A sum of squares for the Ising model in a tilted field on an open ladder of three rungs

Each site has a spin ½ with Pauli matrices X, Y, Z, and a string is a product of these. Enclose the lowest eigenvalue E₀ of
  (a) H = 2Z₁Z₂ + 2Z₁Z₃ + 2Z₂Z₄ + 2Z₃Z₄ + 2Z₃Z₅ + 2Z₄Z₆ + 2Z₅Z₆ − X₁ − X₂ − 2X₃ − 2X₄ − X₅ − X₆ − 2Z₁ − 2Z₂ − 2Z₃ − 2Z₄ − 2Z₅ − 2Z₆
  (b) H = −Z₁Z₂ − Z₁Z₃ − Z₂Z₄ − Z₃Z₄ − Z₃Z₅ − Z₄Z₆ − Z₅Z₆ − 3X₁ − 3X₂ − 3X₃ − 3X₄ − 3X₅ − 3X₆ − Z₁ − Z₂ − Z₃ − Z₄ − Z₅ − Z₆

Bounds are rounded outwards (lower ones down, upper ones up). Unless stated otherwise, percentages come from the rounded numbers as printed.

(a) Giving each term its own lowest eigenvalue, E₀ ≥ −34. The aim is to write the energy as a constant plus squares A†A, whose means cannot be negative. H is unchanged by the site permutations (1 5)(2 6) and (1 2)(3 4)(5 6). Average the ground state over the group that these generate, and write ≃ between operators that then have equal means. Then H ≃ 4Z₁Z₂ + 8Z₁Z₃ + 2Z₃Z₄ − 4X₁ − 4X₃ − 8Z₁ − 4Z₃. In A†A, two strings with real coefficients leave a cross term only if they commute, and a relative factor i reverses that. Take
  A₁ = 8 + 6Z₃Z₄ − 9X₄ − Z₄ − iY₄ + 4iZ₂Y₄ + iZ₄Y₆
    A₁†A₁ = 200 + 96Z₃Z₄ − 142X₄ − 34Z₄ − 12Z₃ − 12Z₃X₄ + 48Z₂Z₃X₄ + 72Z₂Z₄ − 18Y₄Y₆ − 8Z₂X₄ − 8Z₂ ≃ 200 + 96Z₃Z₄ − 142X₃ − 46Z₃ − 12Z₃X₄ + 48Z₁X₃Z₄ + 72Z₁Z₃ − 18Y₁Y₃ − 8Z₁X₃ − 8Z₁
  A₂ = 9 + 9Z₁Z₂ − 4X₁ − 3Z₁ − 3Z₂ − 2iY₁ − 2iZ₁Y₂
    A₂†A₂ = 204 + 180Z₁Z₂ − 60X₁ − 124Z₁ − 108Z₂ − 12X₁Z₂ − 36X₂ + 16Y₁Y₂ + 12Z₁X₂ ≃ 204 + 180Z₁Z₂ − 96X₁ − 232Z₁ + 16Y₁Y₂
  A₃ = 6 + 6Z₁Z₃ − 2X₁ − 2Z₁ − Z₃ + iZ₁Y₂ − iZ₁Y₃ − iY₂Z₄ − iY₃Z₄
    A₃†A₃ = 85 + 76Z₁Z₃ − 24X₁ − 36Z₁ − 36Z₃ − 12X₃ − 12Z₁X₃Z₄ + 4X₁Z₃ − 4Y₁Y₂ + 4Y₁Y₃ + 2Z₁X₃ + 2X₃Z₄ ≃ 85 + 76Z₁Z₃ − 24X₁ − 36Z₁ − 36Z₃ − 12X₃ − 12Z₁X₃Z₄ + 4X₁Z₃ − 4Y₁Y₂ + 4Y₁Y₃ + 2Z₁X₃ + 2Z₃X₄
Let W = A₁†A₁ + A₂†A₂ + 4A₃†A₃, and compare it with the energy term by term:
operator | coefficient in W | in 48H
Z₁Z₂ | 180 | 192
Z₁Z₃ | 72 + 4·76 = 376 | 384
Z₃Z₄ | 96 | 96
X₁ | −96 + 4·(−24) = −192 | −192
X₃ | −142 + 4·(−12) = −190 | −192
Z₁ | −8 − 232 + 4·(−36) = −384 | −384
Z₃ | −46 + 4·(−36) = −190 | −192
Z₃X₄ | −12 + 4·2 = −4 | 0
Z₁X₃Z₄ | 48 + 4·(−12) = 0 | 0
Y₁Y₃ | −18 + 4·4 = −2 | 0
Z₁X₃ | −8 + 4·2 = 0 | 0
Y₁Y₂ | 16 + 4·(−4) = 0 | 0
X₁Z₃ | 4·4 = 16 | 0
1 | 200 + 204 + 4·85 = 744 | 0
So 48H ≃ W − 744 + 12Z₁Z₂ + 8Z₁Z₃ − 2X₃ − 2Z₃ + 4Z₃X₄ + 2Y₁Y₃ − 16X₁Z₃. As ⟨W⟩ ≥ 0 and no string's mean exceeds 1 in size, E₀ ≥ (−744 − 12 − 8 − 2 − 2 − 4 − 2 − 16)/48 = −395/24 ≥ −16.4584.

For an upper bound, take these blocks side by side (unnormalized, with Z = 1 on ↑):
  2|↑↑⟩ + 7|↓↑⟩ + |↓↓⟩ on sites 1 and 3, with ⟨X₁⟩ = 14/27, ⟨Z₁⟩ = −23/27, ⟨X₃⟩ = 7/27, ⟨Z₃⟩ = 26/27, ⟨Z₁Z₃⟩ = −22/27
  |↑↑⟩ + 4|↑↓⟩ on sites 2 and 4, with ⟨X₂⟩ = 0, ⟨Z₂⟩ = 1, ⟨X₄⟩ = 8/17, ⟨Z₄⟩ = ⟨Z₂Z₄⟩ = −15/17
  |↑↑⟩ + 4|↓↑⟩ on sites 5 and 6, with ⟨X₅⟩ = 8/17, ⟨Z₅⟩ = ⟨Z₅Z₆⟩ = −15/17, ⟨X₆⟩ = 0, ⟨Z₆⟩ = 1
A term's mean is the product of its parts' means in the blocks. This gives ⟨H⟩ = 2·(−23/27) + 2·(−22/27) + 2·(−15/17) + 2·(26/27)·(−15/17) + 2·(26/27)·(−15/17) + 2·(−15/17) + 2·(−15/17) − 14/27 − 2·(7/27) − 2·(8/17) − 8/17 − 2·(−23/27) − 2 − 2·(26/27) − 2·(−15/17) − 2·(−15/17) − 2 = −6962/459 ≤ −15.1677.

Hence −16.4584 ≤ E₀ ≤ −15.1677, a gap of 8.5% of the trial energy's depth below the spectrum's mean (at 0). Numerically (uncertified) E₀ ≈ −15.4479, so the lower bound has 78% of the slack. Of the unrounded lower bound's slack in the ground state, in shares rounded to add up, the squares in turn hold 26%, 9%, 11%, and the leftover terms 54%.

(b) Term by term, E₀ ≥ −31. Average as before. Then H ≃ −2Z₁Z₂ − 4Z₁Z₃ − Z₃Z₄ − 12X₁ − 6X₃ − 4Z₁ − 2Z₃. Take
  A₁ = 8 − Z₃Z₄ − 2Z₃Z₅ − 6X₃ − 3Z₃
    A₁² = 114 − 16Z₃Z₄ − 32Z₃Z₅ − 96X₃ − 48Z₃ + 4Z₄Z₅ + 6Z₄ + 12Z₅ ≃ 114 − 16Z₃Z₄ − 32Z₁Z₃ − 96X₃ − 42Z₃ + 4Z₁Z₄ + 12Z₁
  A₂ = 8 − Z₄Z₆ − Z₅Z₆ − 6X₆ − 3Z₆
    A₂² = 111 − 16Z₄Z₆ − 16Z₅Z₆ − 96X₆ − 48Z₆ + 2Z₄Z₅ + 6Z₄ + 6Z₅ ≃ 111 − 16Z₁Z₃ − 16Z₁Z₂ − 96X₁ − 42Z₁ + 2Z₁Z₄ + 6Z₃
Let W = 5A₁² + 9A₂²:
operator | in W | in 80H
Z₁Z₂ | 9·(−16) = −144 | −160
Z₁Z₃ | 5·(−32) + 9·(−16) = −304 | −320
Z₃Z₄ | 5·(−16) = −80 | −80
X₁ | 9·(−96) = −864 | −960
X₃ | 5·(−96) = −480 | −480
Z₁ | 5·12 + 9·(−42) = −318 | −320
Z₃ | 5·(−42) + 9·6 = −156 | −160
Z₁Z₄ | 5·4 + 9·2 = 38 | 0
1 | 5·114 + 9·111 = 1569 | 0
So 80H ≃ W − 1569 − 16Z₁Z₂ − 16Z₁Z₃ − 96X₁ − 2Z₁ − 4Z₃ − 38Z₁Z₄. Thus E₀ ≥ (−1569 − 16 − 16 − 96 − 2 − 4 − 38)/80 = −21.7625.

For an upper bound, take these blocks side by side:
  4|↑↑⟩ + 2|↑↓⟩ + 2|↓↑⟩ + |↓↓⟩ on sites 1 and 2, with ⟨X₁⟩ = ⟨X₂⟩ = 4/5, ⟨Z₁⟩ = ⟨Z₂⟩ = 3/5, ⟨Z₁Z₂⟩ = 9/25
  5|↑↑⟩ + 2|↑↓⟩ + 2|↓↑⟩ + |↓↓⟩ on sites 3 and 4, with ⟨X₃⟩ = ⟨Z₃⟩ = ⟨X₄⟩ = ⟨Z₄⟩ = 12/17, ⟨Z₃Z₄⟩ = 9/17
  4|↑↑⟩ + 2|↑↓⟩ + 2|↓↑⟩ + |↓↓⟩ on sites 5 and 6, with ⟨X₅⟩ = ⟨X₆⟩ = 4/5, ⟨Z₅⟩ = ⟨Z₆⟩ = 3/5, ⟨Z₅Z₆⟩ = 9/25
This gives ⟨H⟩ = −9/25 − (3/5)·(12/17) − (3/5)·(12/17) − 9/17 − (12/17)·(3/5) − (12/17)·(3/5) − 9/25 − 3·(4/5) − 3·(4/5) − 3·(12/17) − 3·(12/17) − 3·(4/5) − 3·(4/5) − 3/5 − 3/5 − 12/17 − 12/17 − 3/5 − 3/5 = −8751/425 ≤ −20.5905.

Hence −21.7625 ≤ E₀ ≤ −20.5905, a gap of 5.7% of the trial energy's depth below the spectrum's mean (at 0). Numerically E₀ ≈ −20.7624, so the lower bound has 85% of the slack. The squares hold 14%, 8%, and the leftover terms 78%.